Casimir bounds for Mn₈ as a triple cubane

Sites 1, 2, 7, 8 are Mn⁴⁺ (s = 3/2); sites 3, 4, 5, 6 are Mn³⁺ (s = 2). H = Σ J Sᵢ·Sⱼ over 16 bonds (model values, cm⁻¹):
J = 30 on 1–3, 1–4, 2–3, 2–4, 5–7, 5–8, 6–7, 6–8
J = −20 on 1–2, 7–8
J = 6 on 3–4, 3–5, 3–6, 4–5, 4–6, 5–6
Bound E₀, the lowest of its 160,000 energies, by splitting H into solvable pieces.

Bounds are rounded outwards (lower ones down, upper ones up). Gaps, the slack and its shares come from the printed numbers.

If H is a sum of pieces, E₀ is at least the sum of their lowest eigenvalues. S(A) sums the spins on the sites A, so S(A)² = Σ s(s+1) + 2Σ Sᵢ·Sⱼ. Two such spins of sizes a and b, coupled to c (written a ⊗ b → c), have S(A)·S(B) = [c(c+1) − a(a+1) − b(b+1)]/2. Images are under the 32 symmetries generated by (7 8), (5 6), (3 4), (1 2) and (1 7)(2 8)(3 5)(4 6).

Minimizing each bond, E₀ ≥ −2×20×(3/2)×(3/2) − 8×30×(3/2)×(2 + 1) − 6×6×2×(2 + 1) = −1386. That would need S₃·S(1,2,4,5,6) = −2×4.5 − 3×6 = −27, below its minimum −20.

A star is a site with some of its neighbours. A linear program shares the couplings among stars:
  3 S₃·S(1,2,4,5,6) ≥ −3×2×(9 + 1) = −60; likewise S₄·S(1,2,3,5,6), S₅·S(3,4,6,7,8) and S₆·S(3,4,5,7,8)
  27 S₁·S(3,4) ≥ −27×(3/2)×(4 + 1) = −202.5; likewise S₂·S(3,4), S₇·S(5,6) and S₈·S(5,6)
  −20 S₁·S₂ ≥ −20×(3/2)×(3/2) = −45; likewise S₇·S₈
Pairs in several pieces get their full J: 27 + 3 = 30 on 1–3; 2×3 = 6 on 3–4, 3–5 (and pairs equivalent by symmetry). So E₀ ≥ −4×60 − 4×202.5 − 2×45 = −1140. No weights do better: ⟨Sᵢ·Sⱼ⟩ = 2.25 on 1–2, 7–8; −3.75 on 1–3, 1–4, 2–3, 2–4, 5–7, 5–8, 6–7, 6–8; −4.5 on 3–4, 5–6; −4 on 3–5, 3–6, 4–5, 4–6 obeys all such inequalities at this energy. But it makes S(3,4,5,6)² = 24 + 2×(−2×4.5 − 4×4) = −26, below its minimum 0.

Adding triangles and tetrahedra:
  3 S₃·S(1,2,5,6) ≥ −3×2×(7 + 1) = −48; likewise S₄·S(1,2,5,6), S₅·S(3,4,7,8) and S₆·S(3,4,7,8)
  3 S(1,2,3,4)² ≥ 0; likewise S(5,6,7,8)²
  21 S₁·S(3,4) ≥ −21×(3/2)×(4 + 1) = −157.5; likewise S₂·S(3,4), S₇·S(5,6) and S₈·S(5,6)
  −26 S₁·S₂ ≥ −26×(3/2)×(3/2) = −58.5; likewise S₇·S₈
Pairs in several pieces get their full J: 6 − 26 = −20 on 1–2; 21 + 6 + 3 = 30 on 1–3; 2×3 = 6 on 3–5 (and pairs equivalent by symmetry). Subtract the squares' s(s+1) terms, 12×6 + 12×3.75 = 117. So E₀ ≥ −4×48 − 4×157.5 − 2×58.5 − 117 = −1056. Bicliques such as S(3,4)·S(1,2,5,6) gain nothing.

S(A)², S(B)² and S(A)·S(B) commute, so mixed pieces are solvable too, bonded or not:
  3 S(3,4)·S(1,2,5,6) + 3 S(3,4)² is least at 4 ⊗ 7 → 3: 3×(−32) + 3×20 = −36 [2 images]
  27 S₁·S(3,4) ≥ −27×(3/2)×(4 + 1) = −202.5; likewise S₂·S(3,4), S₇·S(5,6) and S₈·S(5,6)
  −20 S₁·S₂ ≥ −20×(3/2)×(3/2) = −45; likewise S₇·S₈
Pairs in several pieces get their full J: 27 + 3 = 30 on 1–3; 2×3 = 6 on 3–5 (and pairs equivalent by symmetry). Subtract the squares' s(s+1) terms, 12×6 = 72. So E₀ ≥ −2×36 − 4×202.5 − 2×45 − 72 = −1044.

Any state's mean energy bounds E₀ from above. A collinear state with 3, 4, 7, 8 down frustrates 3–4, 5–6 and gives −8×90 − 2×45 − 4×24 + 2×24 = −858. In a coupled state Sᵢ acts as gᵢS(A) (projection theorem), with g = 1 at first. Joining A to B adds the energy K times the product S(A)·S(B), where K = Σ J gᵢgⱼ over the bonds between them:
  Align S(1,2) to 3: g = 1/2, inner bonds −20×2.25 = −45.
  Align S(3,4) to 4: g = 1/2, inner bonds 6×4 = 24.
  Align S(5,6) to 4: g = 1/2, inner bonds 6×4 = 24.
  Align S(7,8) to 3: g = 1/2, inner bonds −20×2.25 = −45.
  S(5,6) with S(7,8), 4 ⊗ 3 → 1: product (2 − 20 − 12)/2 = −15, K = 4×30×(1/2)×(1/2) = 30, energy −450; g scales by (20 − 15)/2 = 5/2 and −3/2.
  S(1,2) with S(5,6,7,8), 3 ⊗ 1 → 4: product (20 − 12 − 2)/2 = 3, K = 0, energy 0; g scales by (12 + 3)/20 = 3/4 and 1/4.
  S(1,2,5,6,7,8) with S(3,4), 4 ⊗ 4 → 0: product (0 − 20 − 20)/2 = −20, K = 4×30×(3/8)×(1/2) + 4×6×(5/16)×(1/2) = 26.25, energy −525.
So E₀ ≤ −2×45 + 2×24 − 450 − 525 = −1017, with S = 0.

method | certified E₀ | relative gap to −1025.10
16 bonds | ≥ −1386.0 | 35%
+ 120 stars | ≥ −1140.0 | 11%
+ 15 triangles and tetrahedra | ≥ −1056.0 | 3.0%
+ 27 bicliques | ≥ −1056.0 | 3.0%
8 pieces as above | ≥ −1044.0 | 1.8%
SDP, ⟨O†O⟩ ≥ 0 for O linear in the spins (6 moments, <0.1 s) | ≥ −1360.5 | 33%
SDP, O quadratic (53 moments, 0.1 s) | ≥ −1025.55 | 0.044%
collinear | ≤ −858.0 | 16%
coupled | ≤ −1017.0 | 0.79%
matrix-product state (6 multiplets kept, S = 0, 0.9 s) | ≤ −1025.10 | 0

Uncertified ⟨Sᵢ·Sⱼ⟩, averaged over images, in the matrix-product state (coupled state in brackets): 2.25 (2.25) on 1–2, −3.72 (−3.75) on 1–3, 4.00 (4.00) on 3–4, −3.73 (−3.13) on 3–5. The last split's slack, −1025.1 + 1044 = 18.9, divides among its pieces by how far their means in that state (from unrounded correlations) exceed their minima:
piece | mean | minimum | share with images
3 S(3,4)·S(1,2,5,6) + 3 S(3,4)² | −29.4 | −36 | 70%
27 S₁·S(3,4) | −201.07 | −202.5 | 30%
−20 S₁·S₂ | −45 | −45 | 0%